Freezing one spin at a time: a lower bound for a 12-site piece of the triangular lattice in the Hubbard model

The sites, with one orbital each, lie on a triangular grid:

 1   2   3   4   5
   6   7   8   9
    10
  11  12

The 20 nearest-neighbour bonds are 1–2–3–4–5, 6–7–8–9, 10–11–12, 1–6, 2–6, 2–7, 3–7, 3–8, 4–8, 4–9, 5–9, 6–10, 7–10 and 10–12. The Hamiltonian is H = −t Σ hᵢⱼ + U Σ nᵢ↑nᵢ↓, where hᵢⱼ = Σσ (c†ᵢσ cⱼσ + h.c.) hops along a bond. Here t = 1 and U = 1, so energies are in units of t.

We bound E₀, the lowest energy of this finite lattice model with 10 electrons, from below using only 12×12 matrices.

Bounds are rounded outwards (lower ones down, upper ones up), unless marked “about”. Gaps and percentages come from the printed numbers.

The one-electron levels are −3.757, −2.668, −1.845, −0.908, −0.064, 0.364, 0.860, 1, 1.333, 1.659, 1.905 and 2.121, so 10 free electrons close a shell below a gap of 0.428. Minimizing the one-body part and the interaction separately gives about −18.48. From above, the best determinant found gives −16.3726 and a Lanczos vector of spin 0 over 627,264 determinants gives E₀ ≤ −16.5368, a correlation energy of 0.1642.

Every multiplet has a state with five electrons of each spin. Write H = H↑ + H↓, where H↑ has the up spins' one-body terms and half of the interaction. The down electrons don't move in H↑ (a Falicov–Kimball model), so its minimum is found by freezing them on five sites, raising those by 0.5, and filling the lowest five levels. H↓ has the same minimum. There are 792 patterns, in 582 symmetry classes, and all were bounded in interval arithmetic in 0.02 s. These are the lowest eight and the highest two. A bond is cut if just one of its ends holds a frozen electron.

frozen on | equivalent patterns | bonds cut | moving electrons there | energy ≥
{2, 4, 5, 8, 11} | 2 | 12 | 1.48 | −8.4105
{2, 4, 8, 9, 11} | 2 | 11 | 1.52 | −8.4006
{4, 5, 8, 9, 11} | 2 | 5 | 1.58 | −8.3956
{2, 4, 5, 8, 9} | 1 | 7 | 1.60 | −8.3927
{4, 5, 6, 8, 11} | 2 | 12 | 1.54 | −8.3851
{2, 4, 5, 6, 8} | 1 | 12 | 1.55 | −8.3846
{2, 5, 8, 9, 11} | 2 | 11 | 1.55 | −8.3841
{2, 4, 5, 8, 10} | 1 | 14 | 1.56 | −8.3792
{1, 2, 3, 7, 10} | 1 | 9 | 2.03 | −8.1503
{1, 3, 6, 7, 10} | 1 | 9 | 2.02 | −8.1484

With {2, 4, 5, 8, 11} frozen, the filled levels are −3.589, −2.437, −1.655, −0.776 and 0.046, and the next is 0.713. Before rounding, the filled levels add up to the table's first energy, so E₀ ≥ 2×(−8.4105) = −16.8210. That closes 85% of the distance from −18.48 to the upper bound and leaves 173% of the correlation energy.

Nothing yet makes the frozen and the moving electrons share one density, as the two spins do at Sᶻ = 0 in any multiplet. Adding Σ wᵢ(nᵢ↑ − nᵢ↓) to H↑ and subtracting it from H↓ leaves H unchanged, and keeps the halves mirror images. A moving electron now pays wᵢ and a frozen one −wᵢ. The table gives mean densities per spin and site for the pattern above, each rounded on its own, and tuned values of w, with w₁ = 0.

equivalent sites | frozen | moving | trial state | w
1 | 0 | 0.58 | 0.46 | 0
2 | 1 | 0.33 | 0.42 | −0.02
3 | 0 | 0.55 | 0.48 | 0.03
4 | 1 | 0.30 | 0.35 | −0.04
5 | 1 | 0.28 | 0.39 | −0.02
6 | 0 | 0.46 | 0.44 | 0
7 | 0 | 0.49 | 0.45 | 0
8 | 1 | 0.26 | 0.35 | −0.06
9 | 0 | 0.45 | 0.37 | −0.04
10 | 0 | 0.48 | 0.46 | 0.01
11, 12 | 1/2 | 0.41 | 0.42 | −0.02

lowest patterns now | bonds cut | filled levels' sum ≥ | Σw over the pattern | energy ≥
{1, 3, 4, 7, 11} | 13 | −8.3396 | −0.03 | −8.3096
{2, 3, 6, 9, 11} | 13 | −8.3593 | −0.05 | −8.3093
{1, 3, 4, 5, 11} | 10 | −8.3586 | −0.05 | −8.3086
{1, 4, 5, 10, 11} | 10 | −8.3770 | −0.07 | −8.3070
{2, 3, 4, 6, 9} | 11 | −8.3769 | −0.07 | −8.3069
{2, 3, 4, 6, 11} | 12 | −8.3562 | −0.05 | −8.3062

So E₀ ≥ 2×(−8.3096) = −16.6192, and the gap shrinks by 71%, to 50% of the correlation energy. For other U and electron numbers N the same steps give:

U | N | a lowest pattern at w = 0 | bonds cut | E₀ ≥ | with tuned w | E₀ ≤ (determinant)
−4 | 10 | {1, 3, 7, 9, 11} | 14 | −30.603 | −30.337 | −27.900
0.5 | 10 | {2, 4, 5, 8, 9} | 7 | −17.608 | −17.499 | −17.427
2 | 10 | {2, 4, 5, 8, 11} | 12 | −15.491 | −15.181 | −14.269
4 | 10 | {2, 4, 5, 8, 11} | 12 | −13.512 | −13.157 | −10.803
8 | 10 | {2, 4, 5, 8, 11} | 12 | −11.158 | −10.862 | −7.461
16 | 10 | {2, 4, 5, 8, 11} | 12 | −9.148 | −8.935 | −5.367
1 | 4 | {11, 12} | 2 | −12.778 | −12.515 | −12.458
1 | 6 | {1, 3, 5} | 8 | −16.107 | −15.834 | −15.744
1 | 8 | {2, 4, 8, 11} | 12 | −17.235 | −17.193 | −17.016
1 | 12 | {2, 4, 6, 9, 10, 11} | 13 | −15.355 | −14.940 | −14.665
1 | 14 | {2, 3, 4, 6, 7, 9, 10} | 10 | −12.642 | −12.392 | −11.951
1 | 16 | {1, 2, 3, 6, 7, 8, 9, 10} | 6 | −9.439 | −8.794 | −8.504